A two-dimensional electron and a repulsive charge in a magnetic field: moment bounds

In effective atomic units H = ½(p + A)² + 1/r in the continuum plane, with A_φ = 2r and no spin. Enclose E, the lowest level that goes as e^(imφ) with m = −4.

Bounds are rounded outwards (lower ones down, upper ones up). Gaps and percentages come from the printed numbers.

The radial potential is 8/r² + 1/r − 8 + 2r². Without the charge, the lowest radial function is g = r⁴ exp(−r²), at 2. Write E = 2 − b. Then b < 0, and g as a trial gives b ≥ −0.686 > −2.

The true radial function ψ is positive, so μⱼ = ∫rʲgψ dr are moments of a positive measure. Testing the equation against rʲg gives (b + 2j)μⱼ₊₁ = −μⱼ + ½j(j + 8)μⱼ₋₁. From μ₀ = 1,
  μ₁ = −1/b
  μ₂ = (−μ₁ + (9/2)μ₀)/(b + 2) = (2 + 9b)/[2b(2 + b)]
  μ₃ = (−μ₂ + 10μ₁)/(b + 4) = (−42 − 29b)/[2b(2 + b)(4 + b)]
  μ₄ = (−μ₃ + (33/2)μ₂)/(b + 6) = (348 + 1312b + 297b²)/[4b(2 + b)(4 + b)(6 + b)]
  μ₅ = (−μ₄ + 24μ₃)/(b + 8) = (−12444 − 11680b − 1689b²)/[4b(2 + b)(4 + b)(6 + b)(8 + b)]
  μ₆ = (−μ₅ + (65/2)μ₄)/(b + 10) = (205848 + 728220b + 243098b² + 19305b³)/[8b(2 + b)(4 + b)(6 + b)(8 + b)(10 + b)]

So every Hankel determinant of the moments is positive. Each is cleared of positive factors here, and solved within the interval left so far.
  μ₀μ₂ − μ₁²: −4 + 9b² > 0, so b ≤ −0.66666.
  μ₁μ₃ − μ₂²: 152 + 52b − 302b² − 81b³ > 0, which gains nothing at this precision.
  3×3, from μ₀ to μ₄: −1056 + 1264b + 6704b² − 696b³ − 9138b⁴ − 4129b⁵ − 486b⁶ > 0, so b ≤ −0.67871.
  3×3, from μ₁ to μ₅: 1548864 + 2634240b − 1107440b² − 4637440b³ − 4320756b⁴ − 1692480b⁵ − 288205b⁶ − 17496b⁷ > 0, so b ≥ −0.67910.
  4×4, from μ₀ to μ₆: 1024386048 + 4349334528b + 1340990208b² − 15044618752b³ − 18917095808b⁴ + 4193828736b⁵ + 21189591648b⁶ + 16541295616b⁷ + 6463695348b⁸ + 1450088916b⁹ + 188770407b¹⁰ + 13227282b¹¹ + 384912b¹² > 0, so b ≤ −0.67893.

To illustrate, take b a little off the final result. At b = −0.69, μ₁ to μ₃ are 1.44928, 2.32880 and 3.67491, and the matrix from μ₁ has pivots 1.45 and −0.067. At b = −0.67, μ₁ to μ₄ are 1.49254, 2.26125, 3.80304 and 6.28660, and the matrix from μ₀ has pivots 1.00, 0.0336 and −4.3. So both are excluded.

Exact root isolation continues this, with abs(b) taken at the last upper bound:
last moment | degree in b | b ≥ | b ≤ | gap/abs(b) | seconds
μ₂ | 2 | −0.686 | −0.666 | 0.029 | <0.001
μ₃ | 3 | −0.686 | −0.666 | 0.029 | <0.001
μ₄ | 6 | −0.6860 | −0.6787 | 0.011 | 0.002
μ₅ | 7 | −0.67910 | −0.67871 | 5.7e-4 | 0.003
μ₆ | 12 | −0.67910 | −0.67893 | 2.5e-4 | 0.008
μ₇ | 14 | −0.678943 | −0.678931 | 1.8e-5 | 0.006
μ₈ | 20 | −0.6789426 | −0.6789378 | 7.1e-6 | 0.01
μ₉ | 22 | −0.67893825 | −0.67893786 | 5.7e-7 | 0.01
So 2.67893786 ≤ E ≤ 2.67893825. First-order theory gives b ≈ −√2·Γ(9/2)/Γ(5) ≈ −0.68541, which overstates the repulsion by 0.95%.